Free energy of a mixed-spin Heisenberg cluster of six sites

Quantum spins a, b, c, f of size 2 and d, e of size 1/2 have H = ΣJ S·S′ = a·b + a·e + a·f + b·c + b·f + c·d + c·f + d·e. With ħ and Boltzmann's constant 1, bound F = −T ln Z at T = 5.

Bounds are rounded outwards (lower ones down, upper ones up), and the gaps between them come from the printed numbers.

There are 5⁴ × 2² = 2500 states. With X = S(S + 1) = 6 and 3/4, the means mₙ of Hⁿ over them are m₁ = 0, m₂ = ΣJ²XX′/3 = (5×6² + 2×(3/4)×6 + (3/4)²)/3 = 1011/16 and, with two triangles, abf and bcf, m₃ = (2/3)ΣΠ(JX) − ΣJ³XX′/6 = (2/3)(2×216) − (3033/16)/6 = 8205/32. Exact integer traces give the next ones as 2928693/256, 28476465/256.

Adding angular momenta, (a·b + a·f + b·f) ≥ −9, e·(a + d) ≥ −7/4 and c·(b + d + f) ≥ −11, so H ≥ −87/4. Parallel spins give the ceiling 89/4.

Z/2500 is the mean over the spectrum of φ(x) = exp(−(1/5)x), whose derivatives alternate in sign. A Gauss, Radau or Lobatto rule replaces the spectrum by a few weighted nodes with the same first K moments. It fixes none, one or both of those two ends as nodes, and the others are the roots of an orthogonal polynomial. By Hermite's remainder it overestimates Z if it has a node at −87/4, and otherwise underestimates it.
K = 2: Radau gives (337/2860) φ(−87/4) + 0.8822 φ(337/116) ≈ 9.129 + 0.493, so F ≥ −50.441.
   Radau gives 0.8868 φ(−2.840) + 0.1132 φ(89/4) ≈ 1.5650 + 0.0013, so F ≤ −41.363.
K = 3: Lobatto gives 0.054954 φ(−87/4) + 0.8704 φ(−109/204) + 0.07462 φ(89/4) ≈ 4.2578 + 0.9686 + 0.0009, so F ≥ −47.390.
   Gauss, from the roots of 5392x² − 21880x − 340707, gives 0.62366 φ(−6.1750) + 0.3763 φ(10.23) ≈ 2.144 + 0.049, so F ≤ −43.046.
K = 4: Radau, from the roots of 895312x² − 7596904x − 45056859, gives 0.02118 φ(−87/4) + 0.71274 φ(−4.0233) + 0.2661 φ(12.51) ≈ 1.6410 + 1.5936 + 0.0218, so F ≥ −45.024.
   Radau, from the roots of x² + 2.54690x − 44.4307, gives 0.45177 φ(−8.0596) + 0.511257 φ(5.51274) + 0.03697 φ(89/4) ≈ 2.2645 + 0.1697 + 0.0004, so F ≤ −43.569.
K = 5: Lobatto, from the roots of x² − 1.507x − 46.60, gives 0.010293 φ(−87/4) + 0.5633 φ(−6.114) + 0.3978 φ(7.621) + 0.02859 φ(89/4) ≈ 0.7975 + 1.9134 + 0.0866 + 0.0003, so F ≥ −44.265.
   Gauss, from the roots of x³ − 7.58718x² − 150.264x + 223.009, gives 0.29247 φ(−9.8888) + 0.5780 φ(1.403) + 0.1295 φ(16.07) ≈ 2.1135 + 0.4366 + 0.0052, so F ≤ −43.811.
K = 6: Radau, from the roots of x³ − 12.940x² − 104.84x + 492.41, gives 0.005049 φ(−87/4) + 0.4110 φ(−7.969) + 0.4893 φ(3.562) + 0.09467 φ(17.35) ≈ 0.391 + 2.023 + 0.240 + 0.003, so F ≥ −44.007.
   Radau, from the roots of x³ + 1.62595x² − 126.799x − 186.337, gives 0.1868369 φ(−11.3507) + 0.5685308 φ(−1.46685) + 0.2250227 φ(11.1916) + 0.01960957 φ(89/4) ≈ 1.809 + 0.762 + 0.024 + 0.0002, so F ≤ −43.888.

Twenty traces took 4 s. Gaps are relative to −T ln 2500 − F, which is 4.80 at the last row's midpoint, and K = 11 is skipped.
K | F ≥ | F ≤ | gap
6 | −44.007 | −43.888 | 2.5%
7 | −43.940 | −43.911 | 0.60%
8 | −43.9241 | −43.9180 | 0.13%
9 | −43.9206 | −43.9193 | 0.027%
10 | −43.91988 | −43.91967 | 0.0044%
12 | −43.9197343 | −43.9197290 | 0.00011%
13 | −43.91973085 | −43.91973017 | 1.4×10⁻⁵%
For the lower bound at K = 6, the bond-by-bond floor −135/4 gives −44.210, and the floor −17.62 from a certified diagonalization gives −43.966.

The susceptibility has χT = tr M²e^(−H/T)/Z, with M = ΣSᶻ. The same rules bound that trace, on the spectrum weighted by M², and it is divided by the opposite bound on Z. The mean of M² over all states is ΣX/3 = 17/2, that of M²H is (2/9)ΣJXX′ = 337/8, and higher powers of H give 25249/32, 1325665/128, 504850933/2560. With K = 12:
T | F ≥ | F ≤ | χT ≥ | χT ≤
20 | −157.954 | −157.953 | 6.696 | 6.697
10 | −80.982 | −80.981 | 5.410 | 5.411
5 | −43.920 | −43.919 | 3.805 | 3.806
5/2 | −27.285 | −27.280 | 2.239 | 2.250
5/4 | −21.23 | −20.78 | 0.76 | 2.12